The best order of 8 unequal ions in a linear harmonic trap

8 classical particles move on the x axis: 3 of kind A (charge q = 3, trap energy 1.5x²), 3 of kind B (charge q = 4, trap energy 2x²) and 2 of kind C (charge q = 6, trap energy 3x²). A pair at distance r adds qq′/r. Find the order in the ground state, and enclose its energy E₀.

Bounds, including the cost of other orders, are rounded outwards (lower ones down, upper ones up), and the closest rival's energy down and its slack up. Percentages come from the printed bounds.

Clusters first. Write each trap energy as kx²/2. The k total 33, so Lagrange's identity bounds the trap energy below by Σ_pairs kk′r²/66, and each pair can be minimized alone.
pair | number | energy | best r | minimum
AA | 3 | (3/22)r² + 9/r | 3.208 | 4.2088
AB | 9 | (2/11)r² + 12/r | 3.208 | 5.6118
AC | 6 | (3/11)r² + 18/r | 3.208 | 8.4177
BB | 3 | (8/33)r² + 16/r | 3.208 | 7.4824
BC | 6 | (4/11)r² + 24/r | 3.208 | 11.2236
CC | 1 | (6/11)r² + 36/r | 3.208 | 16.8354
So E₀ ≥ 220.26. The sum of a triple's three such pair energies has the minimum (certified as below) AAA 14.088 (×1), ABA 17.082 (×9), ACA 22.944 (×6), ABB 20.775 (×9), ACB 27.665 (×18), ACC 36.994 (×3), BBB 25.045 (×1), BCB 32.995 (×6), BCC 43.511 (×3). Each pair lies in 6 triples, and dividing the total by 6 gives E₀ ≥ 242.49. The 70 clusters of 4, divided by 15, give 260.27. The 56 clusters of 5, divided by 20, give 274.56.

In a fixed order each pair energy is convex in x′ − x, so it lies above its tangent at trial positions, a constant force qq′/r². The particles then decouple. With G the net force on one from the others, minimizing kx²/2 − Gx gives E ≥ E_trial − Σ (kx − G)²/(2k) for that whole order. Take AABCCBBA at −4.22, −3.09, −2.03, −0.8, 0.57, 1.79, 2.93, 4.18. For each later particle, a row gives the distance, the pair energy and the force on that particle.
A₁ | 1.13, 7.9646, 7.048 | 2.19, 5.4795, 2.502 | 3.42, 5.2632, 1.539 | 4.79, 3.7578, 0.785 | 6.01, 1.9967, 0.332 | 7.15, 1.6783, 0.235 | 8.4, 1.0714, 0.128
A₂ | 1.06, 11.3208, 10.68 | 2.29, 7.8603, 3.432 | 3.66, 4.918, 1.344 | 4.88, 2.459, 0.504 | 6.02, 1.9934, 0.331 | 7.27, 1.238, 0.17
B₃ | 1.23, 19.5122, 15.864 | 2.6, 9.2308, 3.55 | 3.82, 4.1885, 1.096 | 4.96, 3.2258, 0.65 | 6.21, 1.9324, 0.311
C₄ | 1.37, 26.2774, 19.181 | 2.59, 9.2664, 3.578 | 3.73, 6.4343, 1.725 | 4.98, 3.6145, 0.726
C₅ | 1.22, 19.6721, 16.125 | 2.36, 10.1695, 4.309 | 3.61, 4.9861, 1.381
B₆ | 1.14, 14.0351, 12.311 | 2.39, 5.0209, 2.101
B₇ | 1.25, 9.6, 7.68
particle | G | kx | slack
A₁ | −12.569 | −12.66 | 0.0014
A₂ | −9.413 | −9.27 | 0.0034
B₃ | −8.289 | −8.12 | 0.0036
C₄ | −4.375 | −4.8 | 0.015
C₅ | 3.045 | 3.42 | 0.012
B₆ | 7.223 | 7.16 | 0.00050
B₇ | 11.881 | 11.72 | 0.0032
A₈ | 12.497 | 12.54 | 0.00031
The rows' pair energies sum to 27.2115 + 29.7895 + 38.0897 + 45.5926 + 34.8277 + 19.056 + 9.6, and the trap adds 101.9579. The minimum for AABCCBBA is therefore in [306.085, 306.125].

trial for AABCCBBA | lower | upper | gap/E₀
equal spacing 1.2 from −4.3, matched to the equilibrium | 294 | 308 | 4.6%
equilibrium rounded to 0.1 | 304.2 | 306.3 | 0.69%
equilibrium rounded to 0.01 | 306.085 | 306.125 | 0.013%
equilibrium rounded to 0.001 | 306.12198 | 306.12223 | 8.2×10⁻⁵%
Measured from the final upper bound, the cluster bounds leave 28%, 21%, 15% and 10%.

The closest rival, ABACCBBA, taken at −4.19, −2.95, −1.92, −0.79, 0.57, 1.79, 2.94, 4.18, has the unbalanced forces −0.033, −0.197, 0.196, 0.015, −0.1, 0.291, −0.263, 0.081, so it can't go below its energy less its slack, 306.419 − 0.033 = 306.386. Certifying all 280 orders (up to reflection) at their equilibria, in interval arithmetic, took 0.7 s. The table has the lowest 14 and the highest two.
rank | order | spacings | E, at least
1 | AABCCBBA | 1.12, 1.06, 1.24, 1.36, 1.22, 1.14, 1.25 | 306.12220
2 | ABACCBBA | 1.24, 1.04, 1.13, 1.36, 1.22, 1.14, 1.25 | 306.417
3 | AABCBCBA | 1.12, 1.06, 1.23, 1.19, 1.21, 1.32, 1.26 | 306.435
4 | AABBCCBA | 1.12, 1.05, 1.06, 1.19, 1.38, 1.33, 1.26 | 306.435
5 | AACBCBBA | 1.14, 1.24, 1.22, 1.19, 1.22, 1.14, 1.24 | 306.484
6 | AACCBBBA | 1.14, 1.24, 1.39, 1.18, 1.05, 1.13, 1.24 | 306.554
7 | ABACBCBA | 1.24, 1.03, 1.12, 1.18, 1.21, 1.32, 1.26 | 306.736
8 | AABCCBAB | 1.12, 1.06, 1.24, 1.36, 1.22, 1.03, 1.17 | 306.782
9 | ABABCCBA | 1.23, 1.02, 0.96, 1.18, 1.38, 1.33, 1.26 | 306.786
10 | ABBCACBA | 1.24, 1.14, 1.21, 1.08, 1.10, 1.32, 1.26 | 306.830
11 | AACBBCBA | 1.14, 1.23, 1.20, 1.02, 1.20, 1.32, 1.26 | 306.889
12 | ABBACCBA | 1.24, 1.12, 0.95, 1.08, 1.38, 1.33, 1.26 | 306.901
13 | AAACCBBB | 1.12, 0.96, 1.14, 1.36, 1.21, 1.12, 1.29 | 306.995
14 | AABCCABB | 1.12, 1.06, 1.24, 1.36, 1.11, 1.01, 1.29 | 307.042
279 | CBAABABC | 1.36, 0.95, 0.82, 0.89, 0.91, 0.95, 1.37 | 314.13
280 | CBAAABBC | 1.36, 0.95, 0.81, 0.80, 0.90, 1.05, 1.37 | 314.28
The first equilibrium's energy is at most 306.12221. So 306.12220 ≤ E₀ ≤ 306.12221, and the ground state is AABCCBBA. Any inequivalent order costs at least 0.29 more, about 0.095% of E₀.